Magnetization steps of spins 1/2 on an octagonal bipyramid

All 10 sites have spin s = 1/2. H = Σ J Sᵢ·Sⱼ over 24 bonds:
J = 1 on the path 1–2–…–9, 1–8, 1–9, 1–10, 2–9, 2–10, 3–9, 3–10, 4–9, 4–10, 5–9, 5–10, 6–9, 6–10, 7–9, 7–10, 8–10
Bound the lowest energy E(S) of each total spin. With M the total Sᶻ, which M are provably the ground state's in H − hM?

Bounds on E(S) are rounded outwards (lower ones down, upper ones up). Gaps, steps and percentages come from the printed numbers.

The polarized state has E(5) = 24×0.25 = 6. A magnon Σ uᵢS⁻ᵢ lowers this by ε if εuᵢ = Σⱼ J sⱼ(uᵢ − uⱼ). Here Σⱼ J sⱼ is 2 on {1…8} and 4 on {9,10}, which leads to ε(ε − 2)²(ε − 3)(ε − 4)(ε − 5)(ε² − 4ε + 7/2)² = 0. The largest ε is 5. Magnons are bosons whose hard cores and SᶻSᶻ repulsion (J > 0) only raise the energy, so E(5 − k) ≥ 6 − 5k, and ε is the saturation field. A mode with this ε has u = 1 on {1…8} and −4 on {9,10}.

For S = 3, split H − (30/7)M into solvable pieces and their symmetry images, whose minima add up to a lower bound. S(A) sums the spins on the sites A, and a ⊗ b → c gives the sizes of two spins and of their sum. M′ is a piece's own M:
  (6/7) S₁·S₂ − (6/7)M′ is least at 1/2 ⊗ 1/2 → 0: (6/7)×(−3/4) − (6/7)×0 = −9/14; likewise S₁·S₈, S₂·S₃, S₃·S₄, S₄·S₅, S₅·S₆, S₆·S₇ and S₇·S₈
  (1/28) S(1,2,9)² − (3/28)M′ is least at spin 1/2: (1/28)×(3/4) − (3/28)×(1/2) = −3/112 [16 images]
  (6/35) S(9,10)·S(1,2,4,5,7) − (3/7)M′ is least at 1 ⊗ 5/2 → 3/2: (6/35)×(−7/2) − (3/7)×(3/2) = −87/70 [8 images]
Bonds in several pieces get their full J: 6/7 + 2×1/14 = 1 on 1–2; 5×6/35 + 2×1/14 = 1 on 1–9 (and bonds equivalent by symmetry). The pieces' fields total 2×6/7 + 5×3/7 + 4×3/28 = 30/7 on 1…8; 8×3/7 + 8×3/28 = 30/7 on 9, 10. Subtract the squares' s(s+1) terms, 9/7. The sum is −8×9/14 − 16×3/112 − 8×87/70 − 9/7 = −84/5, so at M = S, E(S) ≥ −84/5 + (30/7)S.

A moment bound minimizes ⟨H⟩ requiring only ⟨O†O⟩ ≥ 0 for spin polynomials O of a given degree (at degree 3, scalars and vectors on connected sites), and that S² acts as S(S+1) in the moments used. From degree 2 it also uses two facts about a sector's lowest state: ⟨[H, Sᵢ·Sⱼ×Sₖ]⟩ = 0, and ⟨[O, [H, O]]⟩ ≥ 0 for O = Σ c Sᵢ·Sⱼ. At S = 3 the sizes are 6 (<0.1 s), 48 (<0.1 s) and 170 (0.4 s) moments. Certified bounds on E(S), with the pieces retuned for each S:
S | multiplets | magnons ≥ | pieces ≥ | degree 1 ≥ | degree 2 ≥ | degree 3 ≥ | trial ≤
4 | 9 | 1.000 | 0.600 | −7.123 | 0.999 | 0.999 | 1.000
3 | 35 | −4.000 | −3.943 | −8.251 | −3.001 | −3.001 | −2.999
2 | 75 | −9.000 | −6.000 | −8.872 | −4.006 | −4.001 | −3.999
1 | 90 | −14.000 | −6.000 | −8.975 | −4.848 | −4.803 | −4.801
0 | 42 | −19.000 | −6.000 | −8.251 | −5.154 | −5.129 | −5.128

Relative to the spectrum's width, about 6 + 5.128 = 11.128, the worst gaps to the trial energies are 125% for magnons (at S = 0), 18% for pieces (at S = 2), 73% for degree 1 (at S = 4), 0.42% for degree 2 (at S = 1) and mere rounding for degree 3.

M = S is lowest wherever its trial energy − hS is below the lower bound − hS′ of every other spin S′. That proves these steps below saturation:
  M = 0 between h = 0 and −4.803 + 5.128 = 0.325
  M = 1 between h = −4.801 + 5.129 = 0.328 and −4.001 + 4.801 = 0.8
  M = 2 between h = −3.999 + 4.803 = 0.804 and −3.001 + 3.999 = 0.998
  M = 3 between h = −2.999 + 4.001 = 1.002 and 1 + 2.999 = 3.999
  M = 4 between h = 1 + 3.001 = 4.001 and 6 − 1 = 5
The widest of these, at 3/5 of the full M, spans 60% of the saturation field.